CO₃²⁹⁺ as a square: a lower bound from the local energy, built term by term

An electron moves around these fixed nuclei, with positions (x, y, z) in bohr:
  1: charge 6 at (0.234, 0.234, 0)
  2: charge 8 at (−0.166, 0.234, 0)
  3: charge 8 at (−0.166, −0.166, 0)
  4: charge 8 at (0.234, −0.166, 0)
E is the ground-state energy. In atomic units, without the constant repulsion between the nuclei, H = −∇²/2 + V, where V is the sum over the nuclei of −(charge)/(distance from the nucleus). Write Δ for ∇².
A variational calculation with many Gaussians gives E ≈ −90.91 (computed). The task is to prove a lower bound without a basis set.

Terms that are alike share a coefficient, and are written as sums:
  Σ is over all the nuclei
  Σ_A is over nucleus 1
  Σ_B is over nuclei 2 and 4
  Σ_C is over nucleus 3
  Σ_K is over the pairs (1, 2) and (1, 4), 0.40 apart
  Σ_L is over the pairs (2, 3) and (4, 3), 0.40 apart
  Σ_M is over the pair (1, 3), 0.57 apart
  Σ_N is over the pair (2, 4), 0.57 apart
  Σ_T is over the triples (1, 2, 3) and (1, 4, 3)
  Σ_U is over the triple (1, 2, 4)
Inside a sum, a, b and d are the electron's distances from the first, second and third nucleus. So |∇a| = 1 and Δa = 2/a, and c = ∇a·∇b is the cosine of the angle between the directions to the two nuclei. Also r² = x² + y² + z².

The local energy of φ = exp(−S) is
  W = Hφ/φ = V + ΔS/2 − |∇S|²/2.
For any state ψ, integration by parts gives ⟨ψ|H − W|ψ⟩ = ∫|∇ψ − ψ∇φ/φ|²/2 ≥ 0, so E ≥ inf W (Barta's inequality). Here S must be finite inside the region. It may have cusps, but no kink across a surface, which would add a delta function to W. W is concave in the coefficients of S, so optimizing them is a convex problem with one constraint for each configuration, and only a few constraints are active. Adding a multiple of f to S changes W at the rate Δf/2 − ∇S·∇f. It can raise the best bound by at most its coefficient times the sum of these rates, weighted by the active constraints' Lagrange multipliers. Limits are for ε → 0⁺. Where W diverges, the constraint is that its leading coefficient is not negative, and the rates are those of that coefficient. The rates use the printed coefficients. Multipliers and optimized values are only computed. The multipliers add up to 1, apart from those where W diverges, and negligible ones are left out. “Proved” means that W ≥ the bound was verified for all configurations by interval arithmetic on boxes, with 1/r as a coordinate far away, and with each pole bounded through its coefficient. Proved bounds are rounded down, and the gaps and their percentages come from the bounds and E as printed.

Start with S = α Σ_A(a) + β Σ_B(a) + γ Σ_C(a), a product of orbitals on all the nuclei. W's poles at the nuclei must not be negative, so α ≥ 6, β ≥ 8 and γ ≥ 8. But far away all the ∇a are parallel, so |∇S|² tends to at least 900, and the best bound is only −450. S needs each cusp only near its own nucleus.

Each new term comes from a scan of simple ones, with additive constants sized from the variational calculation. Every candidate in turn is added, with all the coefficients roughly optimized, and one is picked by how close its bound comes to the computed E, with a penalty for a long formula. The other candidates shown are sampled afterwards, favouring those that gain, but leaving out any that beat it or nearly tie. Pairs of the candidates shown are tried too, though some may be skipped. A pair is kept only if it looks clearly better than those tried that include the term picked and have no tiny coefficient. The search also tries dropping a term that it added earlier, or changing any additive constant in it. These tries are reported only when they are adopted.

Round 1. About 300 candidates are tried for a term δf, including these:
  f = Σ_K(b/(0.5 + a)), Δf = Σ_K(2/(b(0.5 + a)) − 2b/(a(0.5 + a)²) − 2c/(0.5 + a)² + 2b/(0.5 + a)³).
  f = Σ_T(ln(a² + b² + d²)).
  f = Σ_L(ln(a² + b²)), Δf = Σ_L(12/(a² + b²) − 4a²/(a² + b²)² − 4b²/(a² + b²)² − 8abc/(a² + b²)²).
  f = ln(Σ(exp(−6a))), for which, with m for the sum, ∇m = Σ((−6 exp(−6a))∇a), Δm = Σ((36 − 12/a) exp(−6a)) and Δf = Δm/m − |∇m|²/m².
With all the coefficients optimized again:
  f | best δ | bound
  Σ_K(b/(0.5 + a)) | −6.3 | −286
  Σ_T(ln(a² + b² + d²)) | no gain (meaning under about 1% of what is left to gain)
  Σ_L(ln(a² + b²)) | no gain
  ln(Σ(exp(−6a))) | −1.6 | −95
Keep ln(Σ(exp(−6a))), so that S = α Σ_A(a) + β Σ_B(a) + γ Σ_C(a) + δ ln(Σ(exp(−6a))).
With δ = −1.55, γ = 0.5, β = 0.8 and α = −0.2, E ≥ −95.3 is proved, which leaves a gap of 4.4 to the computed E.
At the optimum, the active constraints are:
  (1) (−0.02, −0.02, 0.1), 0.23 from nucleus 3: multiplier 0.66
  (2) (−0.177, 0.315, 0), 0.082 from nucleus 2: multiplier 0.23
  (3) (−0.21, −0.21, 0), 0.062 from nucleus 3: multiplier 0.11

Round 2. About 280 candidates are tried for a term ηf, including these:
  f = ln(Σ_A(exp(−8a)) + Σ_B(exp(−8a)) + 0.1 Σ_C(exp(−8a))).
  f = ln(Σ_A(exp(−8a)) + Σ_B(exp(−8a)) + 0.03 Σ_C(exp(−8a))).
  f = √(0.1 + r²), Δf = 3/√(0.1 + r²) − r²/((0.1 + r²)√(0.1 + r²)).
  f = ln(Σ_A(exp(−6a)) + 30 Σ_B(exp(−6a)) + Σ_C(exp(−6a))).
With all the coefficients optimized again:
  f | rates at (1), (2), (3) | weighted sum | best η | bound
  ln(Σ_A(exp(−8a)) + Σ_B(exp(−8a)) + 0.1 Σ_C(exp(−8a))) | 7.8, −8.2, 9.6 | 4.3 | 0.26 | −94.2
  ln(Σ_A(exp(−8a)) + Σ_B(exp(−8a)) + 0.03 Σ_C(exp(−8a))) | 6.3, −8.4, 38 | 6.4 | 0.21 | −94.0
  √(0.1 + r²) | 3.2, −5.1, −4.3 | 0.47 | 4.4 | −93.7
  ln(Σ_A(exp(−6a)) + 30 Σ_B(exp(−6a)) + Σ_C(exp(−6a))) | 2.3, −7.8, 32 | 3.2 | 0.26 | −94.5
Keep √(0.1 + r²), so that S = α Σ_A(a) + β Σ_B(a) + γ Σ_C(a) + δ ln(Σ(exp(−6a))) + η√(0.1 + r²).
With η = 4.3, δ = −1.822, γ = −0.99, β = −0.9 and α = −0.6, E ≥ −93.8 is proved, which leaves a gap of 2.9.
At the optimum, the active constraints are:
  (1) (−0.03, −0.03, 0.18), 0.26 from nucleus 3: multiplier 0.55
  (2) (−0.2, −0.02, 0), 0.15 from nucleus 3: multiplier 0.25
  (3) (0.307, −0.146, 0), 0.076 from nucleus 4: multiplier 0.2
  (4) (ε − 0.166, −0.166, 0), on nucleus 3: εW → γ − 4.94δ − 8 (to three digits), multiplier 1

Round 3. About 280 candidates are tried for a term ζf, including these:
  f = Σ_M(ab/(0.05 + a + b)), Δf = Σ_M(2a/(b(0.05 + a + b)) + 2b/(a(0.05 + a + b)) + 2c/(0.05 + a + b) − 2a(2 + c)/(0.05 + a + b)² − 2b(2 + c)/(0.05 + a + b)² + 4ab(1 + c)/(0.05 + a + b)³).
  f = Σ_K(ab/(0.2 + a + b)), Δf = Σ_K(2a/(b(0.2 + a + b)) + 2b/(a(0.2 + a + b)) + 2c/(0.2 + a + b) − 2a(2 + c)/(0.2 + a + b)² − 2b(2 + c)/(0.2 + a + b)² + 4ab(1 + c)/(0.2 + a + b)³).
  f = x²y²/(0.1 + r²)³, Δf = 2x²/(0.1 + r²)³ + 2y²/(0.1 + r²)³ − 66x²y²/(0.1 + r²)⁴ + 48r²x²y²/(0.1 + r²)⁵.
  f = ln(Σ(exp(−15a))), for which, with m for the sum, ∇m = Σ((−15 exp(−15a))∇a), Δm = Σ((225 − 30/a) exp(−15a)) and Δf = Δm/m − |∇m|²/m².
  f = Σ_K(ln(0.03 + (a − b)²)), Δf = Σ_K(4(a − b)/(a(0.03 + (a − b)²)) − 4(a − b)/(b(0.03 + (a − b)²)) + 4(1 − c)/(0.03 + (a − b)²) + 8(a − b)²(c − 1)/(0.03 + (a − b)²)²).
  f = z²/√(0.01 + r²), Δf = −7z²/((0.01 + r²)√(0.01 + r²)) + 3r²z²/((0.01 + r²)²√(0.01 + r²)) + 2/√(0.01 + r²).
  f = ln(0.2 Σ_A(exp(−4a)) + Σ_B(exp(−4a)) + Σ_C(exp(−4a))).
With all the coefficients optimized again:
  f | rates at (1), (2), (3), (4) | weighted sum | best ζ | bound
  Σ_M(ab/(0.05 + a + b)) | −1.24, 0.896, −1.70, 0.919 | 0.12 | 1.2 | −93.59
  Σ_K(ab/(0.2 + a + b)) | −0.92, 1.2, 0.47, 0 | −0.11 | −0.98 | −93.61
  x²y²/(0.1 + r²)³ | 0.70, 15, −2.7, 0 | 3.6 | 0.11 | −93.47
  ln(Σ(exp(−15a))) | 69, 4.9, −54, −15 | 13 | 0.0076 | −93.64
  Σ_K(ln(0.03 + (a − b)²)) | 47, −10, −62, 0 | 11 | no gain
  z²/√(0.01 + r²) | −10, 4.5, 2.8, 0 | −3.8 | −0.029 | −93.60
  ln(0.2 Σ_A(exp(−4a)) + Σ_B(exp(−4a)) + Σ_C(exp(−4a))) | 7.3, −6.2, −3.7, −2.8 | −1.1 | −1.8 | −92.39
Keep ln(0.2 Σ_A(exp(−4a)) + Σ_B(exp(−4a)) + Σ_C(exp(−4a))), so that S = α Σ_A(a) + β Σ_B(a) + γ Σ_C(a) + δ ln(Σ(exp(−6a))) + η√(0.1 + r²) + ζ ln(0.2 Σ_A(exp(−4a)) + Σ_B(exp(−4a)) + Σ_C(exp(−4a))).
With ζ = −1.8, η = 5, δ = −0.957, γ = −1.57, β = −2.07 and α = −0.5, E ≥ −92.46 is proved, which leaves a gap of 1.6.
At the optimum, the active constraints are:
  (1) (−0.226, −0.085, 0), 0.10 from nucleus 3: multiplier 0.41
  (2) (−0.128, −0.128, 0.157), 0.17 from nucleus 3: multiplier 0.41
  (3) (0.265, −0.097, 0), 0.076 from nucleus 4: multiplier 0.14
  (4) (0.3, 0.3, 0), 0.093 from nucleus 1: multiplier 0.04
  (5) (ε − 0.166, 0.234, 0), on nucleus 2: εW → β − 4.94δ − 2.97ζ − 8 (to three digits), multiplier 0.089

Round 4. About 270 candidates are tried for a term κf, including these:
  f = Σ_T(ln(a² + b² + d²)).
  f = Σ_N(1/(0.1 + ab)), Δf = Σ_N(−2a/(b(0.1 + ab)²) − 2b/(a(0.1 + ab)²) − 2c/(0.1 + ab)² + 2a²/(0.1 + ab)³ + 2b²/(0.1 + ab)³ + 4abc/(0.1 + ab)³).
  f = Σ_L((a − b)²), Δf = Σ_L(12 − 4a/b − 4b/a − 4c).
  f = Σ_L(1/(a² + b²)), Δf = Σ_L(−12/(a² + b²)² + 8a²/(a² + b²)³ + 8b²/(a² + b²)³ + 16abc/(a² + b²)³).
  f = Σ_M(ab/(a + b)), Δf = Σ_M(2a/(b(a + b)) + 2b/(a(a + b)) + 2c/(a + b) − 2a(2 + c)/(a + b)² − 2b(2 + c)/(a + b)² + 4ab(1 + c)/(a + b)³).
  f = ln(Σ_A(exp(−6a)) + Σ_B(exp(−6a)) + 0.5 Σ_C(exp(−6a))).
  f = xy/(0.1 + r²)², Δf = 24r²xy/(0.1 + r²)⁴ − 28xy/(0.1 + r²)³.
With all the coefficients optimized again:
  f | rates at (1), (2), (3), (4), (5) | weighted sum | best κ | bound
  Σ_T(ln(a² + b² + d²)) | −4.5, −12, 16, −57, 0 | −6.8 | −0.053 | −92.06
  Σ_N(1/(0.1 + ab)) | 4.1, 32, −64, 72, −57 | 3.6 | no gain
  Σ_L((a − b)²) | −0.98, 3.3, −4.8, −1.2, −0.80 | 0.16 | no gain
  Σ_L(1/(a² + b²)) | −150, 220, 160, 110, 0 | 56 | 0.00098 | −92.36
  Σ_M(ab/(a + b)) | 1.24, −1.67, 1.06, −0.743, 0 | −0.058 | −0.78 | −92.36
  ln(Σ_A(exp(−6a)) + Σ_B(exp(−6a)) + 0.5 Σ_C(exp(−6a))) | −3.5, 17, −25, 7.4, −5.1 | 1.9 | 0.33 | −91.99
  xy/(0.1 + r²)² | −14, −23, −3.9, −9.5, 0 | −16 | −0.015 | −92.24
Keep ln(Σ_A(exp(−6a)) + Σ_B(exp(−6a)) + 0.5 Σ_C(exp(−6a))), so that S = α Σ_A(a) + β Σ_B(a) + γ Σ_C(a) + δ ln(Σ(exp(−6a))) + η√(0.1 + r²) + ζ ln(0.2 Σ_A(exp(−4a)) + Σ_B(exp(−4a)) + Σ_C(exp(−4a))) + κ ln(Σ_A(exp(−6a)) + Σ_B(exp(−6a)) + 0.5 Σ_C(exp(−6a))).
With κ = 0.3, ζ = −1.6, η = 4.6, δ = −1.305, γ = −1.66, β = −1.56 and α = −0.59, E ≥ −92.02 is proved, which leaves a gap of 1.1.

Round 5. About 250 candidates are tried for a term νf, including these:
  f = xy/(0.1 + r²)².
  f = Σ_U(ln(a + b + d)).
  f = Σ_M((a − b)²), Δf = Σ_M(12 − 4a/b − 4b/a − 4c).
  f = Σ_N(ln(a² + b²)), Δf = Σ_N(12/(a² + b²) − 4a²/(a² + b²)² − 4b²/(a² + b²)² − 8abc/(a² + b²)²).
  f = Σ_T(abd/(a + b + d)²).
  f = Σ_T(1/(a + b + d)).
  f = ln(Σ(a)), for which, with m for the sum, ∇m = Σ((1)∇a), Δm = Σ(2/a) and Δf = Δm/m − |∇m|²/m².
With all the coefficients optimized again:
  f | best ν | bound
  xy/(0.1 + r²)² | 0.017 | −91.96
  Σ_U(ln(a + b + d)) | −0.11 | −91.87
  Σ_M((a − b)²) | no gain
  Σ_N(ln(a² + b²)) | −0.092 | −91.74
  Σ_T(abd/(a + b + d)²) | no gain
  Σ_T(1/(a + b + d)) | 0.057 | −91.72
  ln(Σ(a)) | −0.24 | −91.68
Keep ln(Σ(a)), so that S = α Σ_A(a) + β Σ_B(a) + γ Σ_C(a) + δ ln(Σ(exp(−6a))) + η√(0.1 + r²) + ζ ln(0.2 Σ_A(exp(−4a)) + Σ_B(exp(−4a)) + Σ_C(exp(−4a))) + κ ln(Σ_A(exp(−6a)) + Σ_B(exp(−6a)) + 0.5 Σ_C(exp(−6a))) + ν ln(Σ(a)).
With ν = −0.24, κ = 0.3, ζ = −1.54, η = 4.7, δ = −1.336, γ = −1.486, β = −1.39 and α = −0.43, E ≥ −91.72 is proved, which leaves a gap of 0.81.

So far, S = −0.43 Σ_A(a) − 1.39 Σ_B(a) − 1.486 Σ_C(a) − 1.336 ln(Σ(exp(−6a))) + 4.7√(0.1 + r²) − 1.54 ln(0.2 Σ_A(exp(−4a)) + Σ_B(exp(−4a)) + Σ_C(exp(−4a))) + 0.3 ln(Σ_A(exp(−6a)) + Σ_B(exp(−6a)) + 0.5 Σ_C(exp(−6a))) − 0.24 ln(Σ(a))
gives E ≥ −91.72. The gap is 0.89% of the binding energy, −E.

The search went further. Those steps are left out, as each gained little or was not proved, but they did lead to a better bound. The best one proved is E ≥ −91.65, which leaves a gap of 0.74, and comes from
  S = −0.43 Σ_A(a) − 1.355 Σ_B(a) − 1.445 Σ_C(a) − 1.373 ln(Σ(exp(−6a))) + 4.7√(0.1 + r²) − 1.5 ln(0.2 Σ_A(exp(−4a)) + Σ_B(exp(−4a)) + Σ_C(exp(−4a))) + 0.3 ln(Σ_A(exp(−6a)) + Σ_B(exp(−6a)) + 0.5 Σ_C(exp(−6a))) − 0.27 ln(Σ(a)) + 0.006 ln(10 Σ_A(exp(−15a)) + Σ_B(exp(−15a)) + Σ_C(exp(−15a))).